Ground-state bootstrap of a chain of double wells

On the whole of ℝ³, with ħ = 1, H = ½(p_x² + p_y² + p_z²) + V and
  V = −2(x² + y² + z²) + (x⁴ + y⁴ + z⁴) + [(x² − y²)² + (y² − z²)²].
Bound the ground energy E₀ on both sides.

Bounds, including derived ones, are rounded outwards (lower ones down, upper ones up). Widths, growth factors and percentages come from the printed numbers, and keep two significant digits.

Expanded, V = 2x⁴ − 2x²y² + 3y⁴ − 2y²z² + 2z⁴ − 2x² − 2y² − 2z². The ground state is invariant under z → −z, y → −y, x → −x and (x, z) → (z, x). The partial derivatives of V are
  V_x = 8x³ − 4xy² − 4x
  V_y = −4x²y + 12y³ − 4yz² − 4y
  V_z = −4y²z + 8z³ − 4z
Stationarity, ⟨[H, O]⟩ = 0, gives
  O = xp_x: ⟨p_x²⟩ = 8⟨x⁴⟩ − 4⟨x²y²⟩ − 4⟨x²⟩
  O = yp_y: ⟨p_y²⟩ = −4⟨x²y²⟩ + 12⟨y⁴⟩ − 4⟨y²z²⟩ − 4⟨y²⟩
So E₀ = ⟨ε⟩, with ε = 6x⁴ − 6x²y² + 9y⁴ − 6y²z² + 6z⁴ − 4x² − 4y² − 4z².

Every state has ⟨O†O⟩ ≥ 0, and the ground state also has ⟨O†[H, O]⟩ ≥ 0, as O cannot lower its energy. For O = ∂_x + W, with a polynomial W, these are ⟨P⟩ ≥ 0 and ⟨N⟩ ≥ 0, where
  P = xV_x + W² − W_x, N = ½V_xx − 2WV_x + 0.5|∇W|², and likewise in the other variables.

From below:
  O = ∂_x + 0.5x: P₁ = 8x⁴ − 4x²y² − 3.75x² − 0.5
  O = ∂_y + 0.5y: P₂ = −4x²y² + 12y⁴ − 4y²z² − 3.75y² − 0.5
  O = ∂_z + 0.5z: P₃ = −4y²z² + 8z⁴ − 3.75z² − 0.5
  ε − 0.5P₁ − 0.5P₂ − 0.5P₃ = 2x⁴ − 2x²y² + 3y⁴ − 2y²z² + 2z⁴ − 2.125x² − 2.125y² − 2.125z² + 0.75
This equals −2.8 + vᵀGv, where the positive pivots of G's Gaussian elimination show that it is a sum of squares:
  v = (z², y², x², 1), G = [2, −1, 0, −1.0625; −1, 3, −1, −1.0625; 0, −1, 2, −1.0625; −1.0625, −1.0625, −1.0625, 3.55], pivots ≈ 2.0, 2.5, 1.6, 0.16
Hence E₀ ≥ −2.8.

From above:
  O = ∂_x + 3.9x: N₄ = −62.4x⁴ + 31.2x²y² + 43.2x² − 2y² + 5.605
  O = ∂_y + 4.9y: N₅ = 39.2x²y² − 117.6y⁴ + 39.2y²z² − 2x² + 57.2y² − 2z² + 10.005
  O = ∂_z + 3.9z: N₆ = 31.2y²z² − 62.4z⁴ − 2y² + 43.2z² + 5.605
  −ε − 0.0965N₄ − 0.0767N₅ − 0.0965N₆ = 0.0216x⁴ − 0.01744x²y² + 0.01992y⁴ − 0.01744y²z² + 0.0216z⁴ − 0.0154x² − 0.00124y² − 0.0154z² − 1.8491485
This equals −1.9 + vᵀGv:
  v = (z², y², x², 1), G = [0.0216, −0.00872, 0, −0.0077; −0.00872, 0.01992, −0.00872, −0.00062; 0, −0.00872, 0.0216, −0.0077; −0.0077, −0.00062, −0.0077, 0.0508515], pivots ≈ 0.022, 0.016, 0.017, 0.042
Hence E₀ ≤ 1.9.

Give weight 1 to x, y and z and weight 2 to each momentum. Both conditions, for all O up to a total weight, and stationarity, for products of two such O, form a semidefinite program in the moments. Its least and greatest ⟨H⟩ bound E₀, and its duals are checked exactly. The width between the bounds is relative to the zero-point energy, E₀ − min V ≈ 3.62.

constraints | free moments | lower | upper | width | seconds
⟨V⟩ with position moments only | 6 | −3.0001 | none | — | 0.04
weight 2, without ⟨O†[H, O]⟩ ≥ 0 | 6 | −2.64 | none | — | 0.05
weight 2 (13 operators) | 6 | −2.64 | 1.84 | 1.2 | 0.09
weight 3 (32 operators) | 14 | 0.51 | 1.57 | 0.29 | 0.2
weight 4 (71 operators) | 27 | 0.6162 | 0.87 | 0.070 | 0.5
weight 5 (140 operators) | 49 | 0.62066 | 0.6262 | 0.0015 | 2
weight 6 (259 operators) | 81 | 0.6208667 | 0.620944 | 2.1×10⁻⁵ | 6
weight 7 (448 operators) | 131 | 0.6208731 | 0.62087421 | 3.1×10⁻⁷ | 50

Trial states give E₀ ≤ 0.662 (Hartree product) and E₀ ≤ 0.620884 (24 oscillator states a variable). The bootstrap's upper bound passes the first at weight 5.

With constraints left out at weight 5, each bound's distance from the opposite end of the best interval, [0.6208731, 0.62087421], grows by the factor in brackets:

restriction | lower | upper
momenta appear in no product | 0.49 (×610) | 1.84 (×230)
no product of two momenta | 0.6175 (×16) | 0.94 (×60)
no O above weight 2 mixes three variables | 0.62059 (×1.3) | 0.6276 (×1.3)
⟨O†O⟩ only to weight 4 | 0.62019 (×3.2) | 0.661 (×7.5)
no O of weight 5 acts on y | 0.6171 (×18) | 0.74 (×22)

The same constraints bound other means. The further columns are uncertified.

mean of | certified at weight 5 | a loose optimum at weight 2, without ⟨O†[H, O]⟩ ≥ 0 | Hartree product state
x² | [0.4134, 0.4147] | 1.056 | 0.40
y² | [0.3715, 0.3732] | 1.06 | 0.35
x²y² | [0.1768, 0.1786] | 1.12 | 0.14
x²z² | [0.1754, 0.1775] | 1.12 | 0.16
x⁴ | [0.3915, 0.3932] | 1.115 | 0.37
p_x² | [0.7703, 0.7740] | 0.24 | 0.77

The loose optimum has ⟨x⁴⟩/⟨x²⟩² = 1.00, as if |x| took a single value, while the true ratio is in [2.276, 2.301]. The variance of x is at least 0.413, so the dipole sum rule makes its polarizability at least 4 × 0.413² ≥ 0.682. A Gaussian with variances 0.32, 0.27 and 0.32 gives E₀ ≤ 0.964, above the best upper bound by 9.5% of the zero-point energy.